C–D stretches of thioacetaldehyde, deuterated, with 2 quanta

In thioacetaldehyde (SMILES CC=S), take 3 C–D bonds that share their C atom (with D in place of H), namely those of the CD₃ group, and no other motion. With Δrᵢ a bond's extension and Morse parameters a = (1.92, 1.94, 1.94) Å⁻¹, let xᵢ = aᵢΔrᵢ ∈ ℝ, pᵢ = −i∂/∂xᵢ and yᵢ = 1 − exp(−xᵢ). Masses, angles and B3LYP/def2-SVP force constants, rounded, give in cm⁻¹

H = 36p₁² + 36.8(p₂² + p₃²) − 3.51(p₁p₂ + p₁p₃) − 2.89p₂p₃ + 36900y₁² + 34400(y₂² + y₃²) + 170(y₁y₂ + y₁y₃) + 450y₂y₃.

With eigenvalues E₀ ≤ E₁ ≤ … counted by multiplicity, enclose the cluster E₄ to E₉, in which the bonds share 2 quanta. All claims are about this model, not about experiment.

Bounds, including derived ones and the highest Ritz value, are rounded outwards (lower ones down, upper ones up), and the fraction paid for each cross term is rounded up. Percentages come from the printed numbers.

Uncoupled, the Morse levels are 2305.125(v + ½) − 36(v + ½)² for bond 1 and 2250.262(v + ½) − 36.8(v + ½)² for bonds 2, 3. In products of those states the cluster's diagonal energies are 7770.2 for |200⟩; 7786.1 for |110⟩, |101⟩; 7656.0 for |020⟩, |002⟩; 7730.1 for |011⟩. Moving one quantum gives elements such as ⟨200|H|110⟩ = −68.5, ⟨110|H|101⟩ = −35.0, ⟨110|H|011⟩ = −49.7 and ⟨020|H|011⟩ = −48.2; for harmonic bonds 1 and 2 with a single quantum it would be −1.755·31.29 + 85/31.29 = −52.2, where 31.29 is the geometric mean of √(36900/36) and √(34400/36.8). The eigenvalues of this block are the usual local-mode estimate, and are not bounds.

To count levels, pay for each cross term out of its two squares (2|ab| ≤ a² + b²). That leaves (0.902, 0.911, 0.911) of the pᵢ² terms and (0.994, 0.99, 0.99) of the yᵢ² terms, so H is at least a sum of Morse oscillators with levels 2182.684(v + ½) − 32.472(v + ½)² for bond 1 and 2137.027(v + ½) − 33.5248(v + ½)² for bonds 2, 3. It gives E₄ ≥ 7276.3, which is 270 too low. But it has just 10 states with at most 2 quanta, and the lowest of the others, |003⟩, proves E₁₀ ≥ 9212.2.

That is 1334 above the highest Ritz value in those 10 products, 7878.28, so Temple's inequality, with that Ritz vector's variance, gives E₉ ≥ 7865.79. For the other levels it would divide by spacings inside the cluster. Lehmann's method needs only the outer gap: if (H − λ)(H − 9212.2) is negative on a j-dimensional space, then E_(10−j) > λ. The table gives the distance between Lehmann's and Ritz's bounds before rounding (but with their floating-point margins), for three levels and for the widest in the cluster, which is also given relative to the cluster's spread of 328.

quanta in the basis | functions | E₀ | E₄ | E₉ | widest | widest/spread | time
≤ 2 | 10 | 0.10 | 22 | 12 | 22 | 6.7% | 50 ms
≤ 4 | 35 | 0.00076 | 2.4 | 0.93 | 2.4 | 0.73% | 70 ms
≤ 6 | 84 | 8.7×10⁻⁶ | 0.023 | 0.015 | 0.023 | 0.0070% | 200 ms
≤ 8 | 165 | 3.5×10⁻⁷ | 0.00043 | 0.00027 | 0.00043 | 0.00013% | 500 ms

The best enclosures are 3373.58105 ≤ E₀ ≤ 3373.58106 and the following. The last column is the Ritz state's weight on products with all quanta in one bond, uncertified.

level | enclosure | block's eigenvalue | which is | weight
E₄ | [7546.48941, 7546.48985] | 7553.98 | too high | 0.51
E₅ | [7627.07289, 7627.07323] | 7632.32 | too high | 0.88
E₆ | [7699.01143, 7699.01179] | 7704.62 | too high | 0.76
E₇ | [7766.44371, 7766.44399] | 7769.81 | too high | 0.31
E₈ | [7842.43769, 7842.43794] | 7845.94 | too high | 0.12
E₉ | [7874.40044, 7874.40072] | 7877.86 | too high | 0.42

The same calculation encloses the lower clusters. The lowest 3 levels of a cluster span [169.68, 169.69] with 1 quantum and [152.52, 152.53] with 2. So for these C–D bonds the span provably shrinks from 1 to 2 quanta.

Gaps and ratios use the printed bounds unless stated. Intermediate decimals and uncertified values are each rounded from full precision.